Envelope bounds from Coulomb and oscillator tangents

(a) A particle in four dimensions has H = −∇² + V with V = r^(3/2)/2 − 2/√r (ħ²/2m = 1). E(n, ℓ) is the level with n radial nodes and angular momentum ℓ. Enclose E(0, 4), E(0, 8) and E(1, 5).
(b) As in (a), with V = 2r^(3/2) − 2/√r.
(c) As in (a), with V = 4r^(3/2) − 2/√r.

Bounds are rounded outwards (lower ones down, upper ones up). Percentage gaps come from the rounded numbers as printed.

(a) Here V′ = 3√r/4 + 1/r^(3/2), and
  (r²V′)′ = 1/(2√r) + 15r^(3/2)/8 ≥ 0
  (V′/r)′ = −5/(2r^(7/2)) − 3/(8r^(3/2)) ≤ 0
So V is convex in −1/r and concave in r². It lies above each tangent A − Z/r, with levels A − Z²/(2n + 2ℓ + 3)², and below each tangent B + ω²r², with levels B + ω(4n + 2ℓ + 4).

E(0, 4). The best Coulomb contact solves r³V′ = 121/2, near r = 3.40. At r = 121/36, Z = r²V′ = 180059/10368 and A = V + rV′ = 68021/9504, so E ≥ 68021/9504 − (16369/10368)² > 4.66. For the oscillator r³V′ = 72 near 3.58. At r = 225/64, ω² = V′/(2r) = 168259/759375 and B = V − rV′/2 = −6259/12288, so E ≤ −6259/12288 + 12√(168259/759375) < 5.14.

E(0, 8). The best Coulomb contact solves r³V′ = 361/2, near r = 4.71. At r = 169/36, Z = r²V′ = 393757/10368 and A = V + rV′ = 137621/11232, so E ≥ 137621/11232 − (393757/196992)² > 8.25. For the oscillator r³V′ = 200 near 4.86. At r = 81/16, ω² = V′/(2r) = 20707/118098 and B = V − rV′/2 = 1441/4608, so E ≤ 1441/4608 + 20√(20707/118098) < 8.69.

E(1, 5). The best Coulomb contact solves r³V′ = 225/2, near r = 4.09. At r = 4, Z = r²V′ = 26 and A = V + rV′ = 19/2, so E ≥ 19/2 − (26/15)² = 2923/450 > 6.49. For the oscillator r³V′ = 162 near 4.56. At r = 121/25, ω² = V′/(2r) = 232115/1288408 and B = V − rV′/2 = 2141/11000, so E ≤ 2141/11000 + 18√(232115/1288408) < 7.84.

The bounds, and their gap as a share of the state's kinetic energy, are
level | lower | upper | numerical (uncertified) | kinetic energy (uncertified) | gap
E(0, 4) | 4.66 | 5.14 | 5.054 | 2.79 | 17%
E(0, 8) | 8.25 | 8.69 | 8.617 | 4.22 | 10%
E(1, 5) | 6.49 | 7.84 | 7.623 | 3.83 | 35%

(b) Here V′ = 3√r + 1/r^(3/2), and
  (r²V′)′ = 1/(2√r) + 15r^(3/2)/2 ≥ 0
  (V′/r)′ = −5/(2r^(7/2)) − 3/(2r^(3/2)) ≤ 0
So V is convex in −1/r and concave in r².

E(0, 4). The best Coulomb contact solves r³V′ = 121/2, near r = 2.32. At r = 9/4, Z = r²V′ = 777/32 and A = V + rV′ = 389/24, so E ≥ 389/24 − (777/352)² > 11.33. For the oscillator r³V′ = 72 near 2.44. At r = 64/25, ω² = V′/(2r) = 64565/65536 and B = V − rV′/2 = 971/2000, so E ≤ 971/2000 + 12√(64565/65536) < 12.40.

E(0, 8). The best Coulomb contact solves r³V′ = 361/2, near r = 3.19. At r = 81/25, Z = r²V′ = 182772/3125 and A = V + rV′ = 6436/225, so E ≥ 6436/225 − (182772/59375)² > 19.12. For the oscillator r³V′ = 200 near 3.29. At r = 81/25, ω² = V′/(2r) = 50770/59049 and B = V − rV′/2 = 1718/1125, so E ≤ 1718/1125 + 20√(50770/59049) < 20.08.

E(1, 5). The best Coulomb contact solves r³V′ = 225/2, near r = 2.78. At r = 25/9, Z = r²V′ = 3260/81 and A = V + rV′ = 3044/135, so E ≥ 3044/135 − (652/243)² > 15.34. For the oscillator r³V′ = 162 near 3.10. At r = 49/16, ω² = V′/(2r) = 14918/16807 and B = V − rV′/2 = 1121/896, so E ≤ 1121/896 + 18√(14918/16807) < 18.21.

The bounds, and their gap as a share of the state's kinetic energy, are
level | lower | upper | numerical (uncertified) | kinetic energy (uncertified) | gap
E(0, 4) | 11.33 | 12.40 | 12.231 | 5.99 | 18%
E(0, 8) | 19.12 | 20.08 | 19.938 | 9.18 | 10%
E(1, 5) | 15.34 | 18.21 | 17.811 | 8.32 | 34%

(c) Here V′ = 6√r + 1/r^(3/2), and
  (r²V′)′ = 1/(2√r) + 15r^(3/2) ≥ 0
  (V′/r)′ = −5/(2r^(7/2)) − 3/r^(3/2) ≤ 0
So V is convex in −1/r and concave in r².

E(0, 4). The best Coulomb contact solves r³V′ = 121/2, near r = 1.91. At r = 49/25, Z = r²V′ = 105217/3125 and A = V + rV′ = 4677/175, so E ≥ 4677/175 − (105217/34375)² > 17.35. For the oscillator r³V′ = 72 near 2.01. At r = 49/25, ω² = V′/(2r) = 75155/33614 and B = V − rV′/2 = 1677/1750, so E ≤ 1677/1750 + 12√(75155/33614) < 18.91.

E(0, 8). The best Coulomb contact solves r³V′ = 361/2, near r = 2.63. At r = 64/25, Z = r²V′ = 201608/3125 and A = V + rV′ = 8067/200, so E ≥ 8067/200 − (201608/59375)² > 28.80. For the oscillator r³V′ = 200 near 2.71. At r = 25/9, ω² = V′/(2r) = 11493/6250 and B = V − rV′/2 = 169/54, so E ≤ 169/54 + 20√(11493/6250) < 30.26.

E(1, 5). The best Coulomb contact solves r³V′ = 225/2, near r = 2.29. At r = 9/4, Z = r²V′ = 753/16 and A = V + rV′ = 397/12, so E ≥ 397/12 − (251/80)² > 23.23. For the oscillator r³V′ = 162 near 2.55. At r = 64/25, ω² = V′/(2r) = 126005/65536 and B = V − rV′/2 = 5067/2000, so E ≤ 5067/2000 + 18√(126005/65536) < 27.50.

The bounds, and their gap as a share of the state's kinetic energy, are
level | lower | upper | numerical (uncertified) | kinetic energy (uncertified) | gap
E(0, 4) | 17.35 | 18.91 | 18.677 | 8.83 | 18%
E(0, 8) | 28.80 | 30.26 | 30.055 | 13.6 | 11%
E(1, 5) | 23.23 | 27.50 | 26.927 | 12.3 | 35%